Rabi-coupled bosons on the fishbone chain at filling 1

Each site of the infinite fishbone chain (a backbone of A sites, each with two B sites hanging from it) holds any number of bosons a and b, with n = n_a + n_b. An A site (1/3 of all) has 2 backbone bonds and 2 side bonds, and a B site has 1 side bond.
H = −Σ_backbone K_ij − 3 Σ_side K_ij + Σ u_i, with K_ij = a_i†a_j + b_i†b_j + h.c. and u = 5n_a(n_a − 1) + 5n_b(n_b − 1) + 20n_a n_b − 3(a†b + b†a).
Bound e, the lowest energy per site at mean density ⟨n⟩ = 1.

Bounds and percentage ranges are rounded outwards (lower ends down, upper ends up). Gaps and other percentages come from the printed numbers.

Anderson's bound writes H as a sum of overlapping cluster Hamiltonians h, each at least its lowest level. A chemical potential handles the density: replacing u by v = u − n shifts e by −1. Each h conserves N = Σ n, so small N can be diagonalized (levels at or near the minimum are rounded down, to certified floors). For the tail of large N, h is bounded by a sum of one-site floors, since ±K_ij ≤ n_i + n_j, and minimizing over the composition, with a†b + b†a ≤ n, gives u ≥ 5n² − 8n.
A backbone bond has h = −K₁₂ + (1/8)(v₁ + v₂). On |b, b⟩, |a, b⟩, |a, a⟩, |b², 0⟩, |ab, 0⟩, |a², 0⟩ (symmetrized) it is [−1/4, −(3/8)√2, 0, −2, 0, 0; −(3/8)√2, −1/4, −(3/8)√2, 0, −2, 0; 0, −(3/8)√2, −1/4, 0, 0, −2; −2, 0, 0, 1, −(3/8)√2, 0; 0, −2, 0, −(3/8)√2, 9/4, −(3/8)√2; 0, 0, −2, 0, −(3/8)√2, 1]. For N = 0…5 the lowest levels are 0, −1.5, −2.3066, −2.29, −1.569, −0.254. For whole n the floor is 0.625n² − 2.125n ≥ n − 3.75 on each end, so h ≥ N − 7.5, which is at least −1.5 from N = 6 on.
A side bond, from A to B, has h = −3K₁₂ + (3/8)v₁ + v₂. For N = 0…4 the lowest levels are 0, −6, −8.4233, −6.854, −2.075. For whole n the floor is 1.875n² − 6.375n ≥ 3n − 11.25 on A and 5n² − 12n ≥ 3n − 10 on B, so h ≥ 3N − 21.25, which is at least −6.25 from N = 5 on.
So e ≥ 1 + 1/3 × (−2.3066) + 2/3 × (−8.4233) ≥ −5.385.

Trial states bound e from above. The best Gutzwiller product of one-site states that was found has probabilities P(0), P(1), … ≈ 0.156, 0.622, 0.207, 0.015, <0.001, … with |⟨a⟩| = 0.64 and |⟨b⟩| = 0.64 on A, and 0.133, 0.776, 0.089, 0.002, <0.001, … with |⟨a⟩| = 0.50 and |⟨b⟩| = 0.50 on B. From its unrounded amplitudes, on-site energy −1.002 and hopping −3.118 give e ≤ −4.120. Products of clusters of 2 and 1 sites, holding 1/2 of the side bonds, give −4.295. A pair gas starts from n = 1 everywhere, each site in its lowest state, with energy −3. Exciting a bond to the normalized first-order correction to its two sites costs Δ = 13.61, with matrix element τ = 1.967 and 5.900 on backbone and side bonds. Let ψ be the square root of a distribution that excites disjoint bonds with weight y² each, y = 0.09 and 0.33. As ψ ≥ 0 and no off-diagonal element of H is positive, other hops can be dropped, and a bond that is excited with probability w adds at most w(Δ − 2τ/y). The monomer–dimer recursion gives w ≥ 0.005373 and 0.08846. With 1/3 and 2/3 bonds per site that adds at most −1.360, so e ≤ −4.360. Matrix-product states of bond dimension 2, 4 and 8 give −4.467, −4.651 and −4.670.

In the table, a cluster's bonds first have equal weights within a class, each with its share of its ends. Then each u, n and bond gets its own weight. The chemical potential is optimized for every entry. Sectors up to the listed N are certified one by one, on symmetric states, which hold the lowest level by Perron–Frobenius. Gaps from the reweighted bounds to −4.670 are relative to T = 3.11, the size of the hopping energy in the matrix-product state.
clusters | sites | N ≤ | states in the largest sector | e ≥ (equal) | e ≥ (reweighted) | gap | seconds
bonds | 2, 2 | 18 | 1330 | −5.382 | −5.334 | 21% | 1
pairs of adjacent bonds of one class | 3, 3 | 10 | 1547 | −5.076 | −5.060 | 13% | 0.9

Once averaged over the lattice's symmetries, a state has the same ⟨n⟩, ⟨u⟩ and ⟨K⟩ throughout each class, and reweighting exploits that. The optimum of the equally weighted pairs of adjacent bonds of one class has these uncertified averages:
part | averages | its best share of the class's u or K
α: 1 A site of degree 2 | ⟨n⟩ = 1.11, ⟨u⟩ = 0.35 | 0.22
β: 2 A sites of degree 1 | ⟨n⟩ = 1.06, ⟨u⟩ = −0.25 | 0.14
2 backbone bonds α–β | ⟨K⟩ = 1.91 | 1.00
γ: 1 A site of degree 2 | ⟨n⟩ = 1.08, ⟨u⟩ = −0.71 | 0.64
δ: 2 B sites of degree 1 | ⟨n⟩ = 0.96, ⟨u⟩ = −1.98 | 1.00
2 side bonds γ–δ | ⟨K⟩ = 1.47 | 1.00
After reweighting, ⟨u⟩ = −0.59 on A sites, ⟨K⟩ = 1.70 on backbone bonds, ⟨u⟩ = −1.92 on B sites and ⟨K⟩ = 1.51 on side bonds. Leaving the weights of n or of u unoptimized gives −5.061 or −5.076. With all weights free, also making equivalent sites agree on every P(n) up to n = 4 gives −5.059. Thus −5.059 ≤ e ≤ −4.670, and the Gutzwiller bound is too high by 17% to 31% of T.

With the hopping scaled by s, using reweighted pairs of adjacent bonds of one class:
s | e ≥ | Gutzwiller e ≤
1/4 | −3.147 | −3.000
1/2 | −3.574 | −3.021
3/4 | −4.232 | −3.430
5/4 | −6.010 | −4.964
3/2 | −7.046 | −5.905
2 | −9.284 | −7.975
As e is concave in s, the true hopping energy at s = 1 is at least (−9.284 + 4.67)/1 = −4.614 and at most (−4.67 + 3.574)/0.5 = −2.192.